Choosing moments to bound the energy of 6-aminofulvene in the Pariser–Parr–Pople model

The molecule is C₆H₇N, with the SMILES NC=C1C=CC=C1. Its seven heavy atoms, numbered in that order, have one π orbital each, and the seven bonds are 1–2–…–7 and 3–7. The Hamiltonian is H = −t Σ hᵢⱼ + Σ εᵢnᵢ + U Σ nᵢ↑nᵢ↓ + Σ Vᵢⱼ(nᵢ − zᵢ)(nⱼ − zⱼ), where hᵢⱼ = Σσ (c†ᵢσ cⱼσ + h.c.) hops along a bond. Here t = 2.4 eV and U = 11.26 eV. The site energy εᵢ is −10 eV on nitrogen 1, and 0 elsewhere. The core charge zᵢ is 2 on atom 1, and 1 elsewhere. The geometry is idealized as flat, with bonds of 1.4 Å, regular rings, radial bonds from the rings and 120° angles in the chains; 1–2–3–7 is trans. The last sum has each pair of atoms once. At r Å apart, Vᵢⱼ is Ohno's form U/√(1 + (Ur/14.4)²) rounded to 0.01 eV, which at the shortest distances gives 7.59 eV at 1.40 Å, 5.54 eV at 2.265 Å and 5.25 eV at 2.425 Å.

E₀ is the lowest energy of this finite lattice model with eight π electrons. Which of nine families of constraints raise a lower bound on it most cheaply?

Bounds are rounded outwards (lower ones down, upper ones up). Unless stated otherwise, gaps and percentages come from the printed numbers.

The Hückel levels are −10.578, −5.019, −2.238, −1.483, 0.914, 3.883 and 4.520 eV, so eight free electrons close a shell below a gap of 2.397 eV, at a total of −38.64 eV. With the interaction, the best determinant found gives E₀ ≤ −22.043 eV, and a Lanczos vector of spin 0 over 1225 determinants gives E₀ ≤ −22.913 eV. Their difference, 0.870 eV, serves as the correlation energy.

A ground state makes the matrix ⟨A†B⟩ positive semidefinite for A, B in any list of operators, and has ⟨A†(Σnᵢ − 8)⟩ = 0, so the least ⟨H⟩ under these conditions is a lower bound. The first list has 1, cᵢσ, nᵢ, nᵢ↑nᵢ↓, cᵢ↑cᵢ↓, the spins Sᵢ and their adjoints. Averaging over spin rotations leaves 161 unknown moments, and the bound is −27.825 eV. No state has the optimal moments found. They make atom 5 empty, single and double with probabilities p₀ = 0.000, p₁ = 0.964 and p₂ = 0.036, for which Cauchy–Schwarz limits √(⟨h₄₅⟩² + ⟨h₅₆⟩²) to √(8p₁)(√p₀ + √p₂) = 0.53, yet they have √(1.581² + 0.958²) = 1.85.

At atom 3 the equations of motion are
  [c₃↑, H] = −2.4c₂↑ − 2.4c₄↑ − 2.4c₇↑ + 11.26n₃↓c₃↑ + φc₃↑,
  [n₃↓c₃↑, H] = 11.26n₃↓c₃↑ + φn₃↓c₃↑ − 2.4(n₃↓c₂↑ − S⁻₃c₂↓ + c†₂↓c₃↑c₃↓) − 2.4(n₃↓c₄↑ − S⁻₃c₄↓ + c†₄↓c₃↑c₃↓) − 2.4(n₃↓c₇↑ − S⁻₃c₇↓ + c†₇↓c₃↑c₃↓),
where φ = 7.59(n₂ − 1) + 7.59(n₄ − 1) + 7.59(n₇ − 1) + 5.54(n₅ − 1) + … is the potential of the other atoms.
They suggest some of these nine candidates, each taken together with adjoints, spin-rotated images and i ↔ j:
- Hubbard operators: nᵢ↓cᵢ↑ on the 7 atoms
- bond hops: c†ᵢσ cⱼσ′ on the 7 bonds
- spin-dressed electrons: Sᶻᵢcⱼ↑ + S⁻ᵢcⱼ↓ on the 7 bonds
- charge-dressed electrons: nᵢcⱼ↑ on the 7 bonds
- electron triples: cᵢ↑cᵢ↓cⱼ↑ on the 7 bonds
- spin twists: Sᵢ×Sⱼ on the 7 bonds
- distant charge dressings: nᵢcₖ↑ on the 8 pairs i, k two bonds apart
- two-site density matrices: ρ ⪰ 0 on the 7 bonds
- three-site density matrices: ρ ⪰ 0 on the 8 connected triples

Each round tries every candidate left. The table gives the share of the remaining gap that it closes, and in brackets the moments that it adds. Of those that close at least 2% and a third of the round's largest share, the best per added moment is kept. A row ends when its family is kept. We stop after six rounds. Figures for sets whose bounds aren't printed use unrounded values.

candidate | round 1 | round 2 | round 3 | round 4 | round 5 | round 6
Hubbard operators | 46% (63) | 36% (42)
bond hops | 72% (195) | 61% (181) | 52% (181)
spin-dressed electrons | 0% (167) | 20% (146) | 23% (216) | 25% (192) | 41% (304) | 50% (410)
charge-dressed electrons | 34% (167) | 18% (146) | 59% (216) | 37% (192)
electron triples | 1% (122) | <0.1% (108) | 0% (108) | 1% (100) | <0.1% (92) | 0.1% (92)
spin twists | 0% (21) | 1% (21) | 0% (21) | 3% (63) | 1% (63) | 1% (63)
distant charge dressings | 10% (202) | 7% (202) | 41% (252) | 21% (218) | 54% (252)
two-site density matrices | 30% (21)
three-site density matrices | 64% (589) | 49% (568) | 43% (544) | 33% (472) | 28% (408) | 25% (408)

round | added | moments | largest block | seconds for the kept set | E₀ ≥ | gap/correlation energy
1 | two-site density matrices | 182 | 14 | 0.2 | −26.355 | 396%
2 | Hubbard operators | 224 | 14 | 0.2 | −25.127 | 254%
3 | bond hops | 405 | 28 | 0.4 | −23.971 | 122%
4 | charge-dressed electrons | 597 | 28 | 0.6 | −23.579 | 77%
5 | distant charge dressings | 849 | 43 | 1.3 | −23.221 | 35%
6 | spin-dressed electrons | 1259 | 57 | 3.2 | −23.068 | 18%

The distant charge dressings work together with the Hubbard operators: they raise the bound by 0.235 eV in round 2, but by 0.911 eV in round 3. Once the bond hops are in, the gain from distant charge dressings falls from 0.911 eV to 0.221 eV. Leaving one family out of the final set multiplies its gap by 1.01 (two-site density matrices), 4.0 (Hubbard operators), 1.08 (bond hops), 3.6 (charge-dressed electrons), 2.5 (distant charge dressings) and 1.99 (spin-dressed electrons).

Here are some uncertified moments of the optima found, beside the trial state's. Spin correlations are left out where the energy needn't fix them yet.

moment | round 1 | round 2 | round 6 | trial state
⟨n₁⟩ | 1.782 | 1.707 | 1.688 | 1.693
⟨n₂⟩ | 1.131 | 1.106 | 0.992 | 0.974
⟨n₃⟩ | 0.968 | 1.004 | 1.068 | 1.077
⟨n₄⟩ | 1.072 | 1.084 | 1.101 | 1.105
⟨n₅⟩ | 0.993 | 1.011 | 1.034 | 1.032
⟨n₁↑n₁↓⟩ | 0.783 | 0.708 | 0.695 | 0.701
⟨n₂↑n₂↓⟩ | 0.176 | 0.239 | 0.202 | 0.195
⟨n₃↑n₃↓⟩ | 0.072 | 0.221 | 0.246 | 0.254
⟨n₄↑n₄↓⟩ | 0.131 | 0.214 | 0.234 | 0.249
⟨n₅↑n₅↓⟩ | 0.083 | 0.184 | 0.202 | 0.209
⟨h₁₂⟩ | 0.855 | 0.993 | 1.079 | 1.090
⟨h₂₃⟩ | 1.401 | 1.344 | 1.367 | 1.381
⟨h₃₄⟩ | 0.909 | 0.931 | 0.839 | 0.811
⟨h₃₇⟩ | 0.881 | 0.894 | 0.828 | 0.807
⟨h₄₅⟩ | 1.426 | 1.425 | 1.481 | 1.541
⟨S₁·S₂⟩ | – | – | −0.101 | −0.107
⟨S₂·S₃⟩ | – | – | −0.248 | −0.249
⟨S₃·S₄⟩ | – | – | −0.097 | −0.077
⟨S₃·S₇⟩ | – | – | −0.092 | −0.076

The mean occupations per one-electron orbital, each rounded on its own, are:

level | round 1 | round 2 | round 6 | trial state
−10.578 | 1.922 | 1.879 | 1.875 | 1.880
−5.019 | 1.995 | 1.997 | 1.980 | 1.978
−2.238 | 1.920 | 1.925 | 1.888 | 1.895
−1.483 | 1.885 | 1.817 | 1.890 | 1.935
0.914 | 0.247 | 0.353 | 0.276 | 0.228
3.883 | 0.004 | 0.013 | 0.048 | 0.038
4.520 | 0.029 | 0.015 | 0.042 | 0.046

With the multipliers checked in interval arithmetic, the families kept give −23.068 ≤ E₀ ≤ −22.913 eV.